Effective mass along ∇x from the ground state's density, in a body-centred tetragonal lattice with space group I422

In the infinite continuum, H = −∇² + (∇²√ρ)/√ρ has ground state √ρ, where

ρ = 1 − 0.15 C₁ + 0.4 C₂
C₁ = cos x cos z + cos y cos z
C₂ = sin 2x sin y sin z − sin x sin 2y sin z

The coordinates are the phases of the reciprocal basis vectors, in which ∇² = ∂x² + ∂y² + 0.75∂z². For small k along ∇x the lowest band is φ|k|². Bound φ = m/m*, which is also a mean-field condensate's superfluid fraction at this density.

Bounds are rounded outwards (lower ones down, upper ones up). Percentages come from the printed numbers.

For periodic u, the state √ρ exp(iκ(x + u)) has energy κ²J, where J = ⟨ρ|∇(x + u)|²⟩ is a mean over the cell. The best u is exact to order κ², so φ = min J. Subdividing the cell proves 0.38 ≤ ρ ≤ 1.62, so φ ≥ 0.38. By Cauchy–Schwarz, any conserved current also gives a lower bound. A uniform one gives φ ≥ 1/⟨1/ρ⟩ ≥ 0.94, and straight streamlines (Leggett) the mean of each line's harmonic mean, φ ≥ 0.94. At fixed x, ρ averages to 1, so no u(x) improves on φ ≤ 1.

Any u has a residual r = ∇·ρ∇(x + u), and correcting it would lower J by exactly ⟨r (−∇·ρ∇)⁻¹ r⟩. Replacing ρ there by its extremes puts the minimum between J − R/0.38 and J − R/1.62, where R = ⟨r (−∇²)⁻¹ r⟩. These 24 waves are needed, with −∇²f = tf:

wave | t | mean square
f₁ = sin x cos z | 1.75 | 1/4
f₂ = cos 2x sin y sin z | 5.75 | 1/8
f₃ = cos x sin 2y sin z | 5.75 | 1/8
f₄ = sin x cos y | 2 | 1/4
f₅ = sin 2x | 4 | 1/2
f₆ = cos x sin y sin 2z | 5 | 1/8
f₇ = sin x cos y cos 2z | 5 | 1/8
f₈ = sin 2x cos 2z | 7 | 1/4
f₉ = sin 2y sin 2z | 7 | 1/4
f₁₀ = sin 3x cos y | 10 | 1/4
f₁₁ = sin x cos 3y | 10 | 1/4
f₁₂ = cos 2x sin 2y sin 2z | 11 | 1/8
f₁₃ = cos 3x sin y sin 2z | 13 | 1/8
f₁₄ = sin 3x cos y cos 2z | 13 | 1/8
f₁₅ = cos x sin 3y sin 2z | 13 | 1/8
f₁₆ = sin x cos 3y cos 2z | 13 | 1/8
f₁₇ = sin 4x | 16 | 1/2
f₁₈ = sin 3x cos 3y | 18 | 1/4
f₁₉ = sin 4x cos 2z | 19 | 1/4
f₂₀ = sin 4x cos 2y | 20 | 1/4
f₂₁ = sin 2x cos 4y | 20 | 1/4
f₂₂ = sin 3x cos 3y cos 2z | 21 | 1/8
f₂₃ = sin 4x cos 2y cos 2z | 23 | 1/8
f₂₄ = sin 2x cos 4y cos 2z | 23 | 1/8

∇x·∇C₁ = −f₁ and ∇x·∇C₂ = 2 f₂ − f₃. So u = 0 has r = 0.15 f₁ + 0.8 f₂ − 0.4 f₃ and R = 0.15²×(1/4)/1.75 + 0.8²×(1/8)/5.75 + 0.4²×(1/8)/5.75 ≈ 0.020606, giving 0.945 ≤ φ ≤ 0.988. Next vary u in f₁, f₂ and f₃.

−∇·(C₁∇f₁) = (1/2) f₄ + (1/2) f₅ + (5/4) f₇ + (7/8) f₈
−∇·(C₂∇f₁) = (1/8) f₆ − (3/8) f₉ + (7/8) f₁₂ − (9/8) f₁₃
−∇·(C₁∇f₂) = (9/8) f₆ + (15/8) f₁₂ + (17/8) f₁₃
−∇·(C₂∇f₂) = (1/8) f₄ − (5/16) f₇ − (5/8) f₁₀ − (5/8) f₁₁ + (13/16) f₁₄ + (13/16) f₁₆ + f₁₇ + (9/8) f₁₈ − (19/16) f₁₉ − (5/4) f₂₀ − (21/16) f₂₂ + (23/16) f₂₃
−∇·(C₁∇f₃) = (9/8) f₆ + (11/8) f₉ + (15/8) f₁₂ + (17/8) f₁₅
−∇·(C₂∇f₃) = (1/8) f₄ − (1/4) f₅ − (5/16) f₇ + (7/16) f₈ + (5/8) f₁₀ − (5/8) f₁₁ − (13/16) f₁₄ + (13/16) f₁₆ − (9/8) f₁₈ + (5/4) f₂₁ + (21/16) f₂₂ − (23/16) f₂₄

With coefficients c₁, c₂ and c₃, J = 1 − 0.075 c₁ − 0.2 c₂ + 0.1 c₃ + 0.4375 c₁² + 0.71875 c₂² + 0.71875 c₃². Near its minimum, u = 0.09 f₁ + 0.14 f₂ − 0.07 f₃ has J ≈ 0.97940 and
r = −0.0075 f₁ − 0.005 f₂ + 0.0025 f₃ + 0.00325 f₄ − 0.00025 f₅ + 0.0073125 f₆ + 0.025625 f₇ + 0.0240625 f₈ − 0.0009375 f₉ + 0.0525 f₁₀ + 0.0175 f₁₁ − 0.0118125 f₁₂ + 0.085125 f₁₃ − 0.06825 f₁₄ − 0.0223125 f₁₅ − 0.02275 f₁₆ − 0.056 f₁₇ − 0.0945 f₁₈ + 0.0665 f₁₉ + 0.07 f₂₀ + 0.035 f₂₁ + 0.11025 f₂₂ − 0.0805 f₂₃ − 0.04025 f₂₄.
Then R ≈ 0.000724 (its largest parts being 17% from f₁₈, 14% from f₁₇ and 10% from f₂₂), so 0.9774 ≤ φ ≤ 0.9790. The best u has the symmetry of ∇x·∇ρ, and all such waves up to a cutoff give:

symmetrized waves in u | J ≤ | φ ≥ | φ ≤ | width/(1 − φ) | time
10 with t ≤ 5.75 | 0.9794 | 0.9775 | 0.9790 | 7.0% | 5 ms
25 with t ≤ 11.75 | 0.9793 | 0.9777 | 0.9790 | 6.1% | 0.7 ms
57 with t ≤ 20 | 0.97879 | 0.97839 | 0.97870 | 1.4% | 0.9 ms
130 with t ≤ 35.75 | 0.978632 | 0.978584 | 0.978621 | 0.17% | 2 ms
294 with t ≤ 61.75 | 0.9786116 | 0.9786091 | 0.9786110 | 0.0089% | 16 ms
442 with t ≤ 81.75 | 0.97861068 | 0.97861011 | 0.97861055 | 0.0021% | 31 ms

So 1.02185695 ≤ m*/m ≤ 1.02185742. Second order in ρ − 1 gives 1 − 0.020606, which is provably too high, by about 3.7% of 1 − φ. Along ∇z, φ lies in [0.9897, 0.9898], so that direction is lighter.

Changing the modulation gives:

ρ | second order | certified φ
1 − 0.075 C₁ + 0.2 C₂ | 0.9948 | [0.9948, 0.9949]
1 + 0.4 C₂ | 0.9826 | [0.9819, 0.9820]
1 − 0.15 C₁ | 0.9968 | [0.9967, 0.9968]